Ising chain, with J₁, J₂, J₃, K, L and h

An infinite chain has spins σ = ±1. The energy is the sum over i of w = J₁σᵢ₋₁σᵢ + J₂σᵢ₋₂σᵢ + J₃σᵢ₋₃σᵢ + Kσᵢ₋₂σᵢ₋₁σᵢ + Lσᵢ₋₃σᵢ₋₂σᵢ₋₁σᵢ − hσᵢ. Bound the least energy per site, E₀, over all sequences, for (J₁, J₂, J₃, K, L, h) = (−8, 6, 2, 8, −3, 13) and (1, 2, 1, −2, 2, 1).

A sequence is a walk v → v′ on 8 states, the last three symbols, and w(x) is the cost of appending x. For any function u, u(v′) − u(v) telescopes, so E₀ ≥ min [w + u(v′) − u(v)] over all steps. Any cycle's mean cost is an upper bound, and the best u reaches the minimum mean cycle.

For (−8, 6, 2, 8, −3, 13), no step is cheaper than appending + to −−+, so E₀ ≥ −8 − 6 − 2 − 8 − 3 − 13 = −40. Howard's policy iteration chooses one step p from each state, at first the cheapest. It keeps the best cycle, reroutes the states that miss it, and solves u(v) = w − (cycle mean) + u(v′) along p. The next round takes the steps of least w + u(v′). The table gives each round's p, after rerouting, and its u.

v | w(+) | w(−) | p₁ | u₁ | p₂ | u₂
+++ | −8 | 8 | + | 0 | − | 17
++− | −2 | 2 | + | −14 | − | 0
+−+ | −30 | 30 | + | −20 | + | −6
+−− | −4 | 4 | + | −26 | + | −11
−++ | −6 | 6 | + | 2 | − | 15
−+− | −12 | 12 | + | −24 | + | −9
−−+ | −40 | 40 | + | −30 | + | −16
−−− | −2 | 2 | + | −24 | + | −9

Gaps are relative to the full range of the energy per site, from the minimum to the maximum mean cycle, 25.
Round 1: repeating (+) gives E₀ ≤ −8. A worst step, ++− → +−−, gives E₀ ≥ 2 − 26 + 14 = −10, a gap of 8.0%.
Round 2: repeating (−++−) gives E₀ ≤ −9. Take u = u₂. Then no excess Δ = w + u(v′) − u(v) + 9 is negative:

v | u | Δ(+) | Δ(−)
+++ | 17 | 1 | 0
++− | 0 | 1 | 0
+−+ | −6 | 0 | 36
+−− | −11 | 0 | 15
−++ | 15 | 5 | 0
−+− | −9 | 0 | 19
−−+ | −16 | 0 | 56
−−− | −9 | 0 | 11

Δ vanishes along +−− → −−+ → −++ → ++− → +−−, which repeats (++−−), so E₀ = L − J₂ = −9. No other cycle ties. A cheapest fault, …(++−−) ++−++−− (++−−)…, pays 1 on ++− → +−+. Now vary J₃ alone. As E₀ is concave, certificates at the crossings and limits (not shown) prove the whole table.

a ground state | E₀ | range
(++−) | (3J₃ − 32)/3 | J₃ ≤ 5/3
(++−−) | −9 | 5/3 ≤ J₃ ≤ 11/3
(+++−−) | (−34 − 3J₃)/5 | 11/3 ≤ J₃ ≤ 47/6
(+++−−−) | (−11 − 3J₃)/3 | J₃ ≥ 47/6

For (1, 2, 1, −2, 2, 1), no step is cheaper than appending + to −−−, so E₀ ≥ −1 − 2 − 1 − 2 − 2 − 1 = −9.

v | w(+) | w(−) | p₁ | u₁ | p₂ | u₂
+++ | 3 | −3 | − | 2/3 | − | 1
++− | 1 | −1 | − | 4/3 | − | 3/2
+−+ | −1 | 1 | + | 4/3 | + | 2
+−− | −3 | 3 | + | 0 | − | 0
−++ | −3 | 3 | + | 0 | + | 1/2
−+− | 3 | −3 | − | −2/3 | − | −1/2
−−+ | 1 | −1 | − | 2/3 | − | 1
−−− | −9 | 9 | + | −6 | + | −11/2

Gaps are relative to the full range, 23/2.
Round 1: repeating (+−−) gives E₀ ≤ −7/3. The worst step, +−− → −−−, gives E₀ ≥ 3 − 6 = −3, a gap of 5.8%.
Round 2: repeating (−+−−) gives E₀ ≤ −5/2. Take u = u₂. Then no excess Δ = w + u(v′) − u(v) + 5/2 is negative:

v | u | Δ(+) | Δ(−)
+++ | 1 | 11/2 | 0
++− | 3/2 | 4 | 0
+−+ | 2 | 0 | 1
+−− | 0 | 1/2 | 0
−++ | 1/2 | 0 | 13/2
−+− | −1/2 | 8 | 0
−−+ | 1 | 3 | 0
−−− | −11/2 | 0 | 23/2

Δ vanishes along −−− → −−+ → −+− → +−− → −−−, which repeats (+−−−), so E₀ = (K − 2L + h)/2 = −5/2. No other cycle ties. A cheapest fault, …(+−−−) +−−+−−− (+−−−)…, pays 1/2 on +−− → −−+. Now vary h ≥ 0 alone.

a ground state | E₀ | range
(+−−−) | (h − 6)/2 | 0 ≤ h ≤ 2
(+++−) | (−2 − h)/2 | 2 ≤ h ≤ 10
(+) | 4 − h | h ≥ 10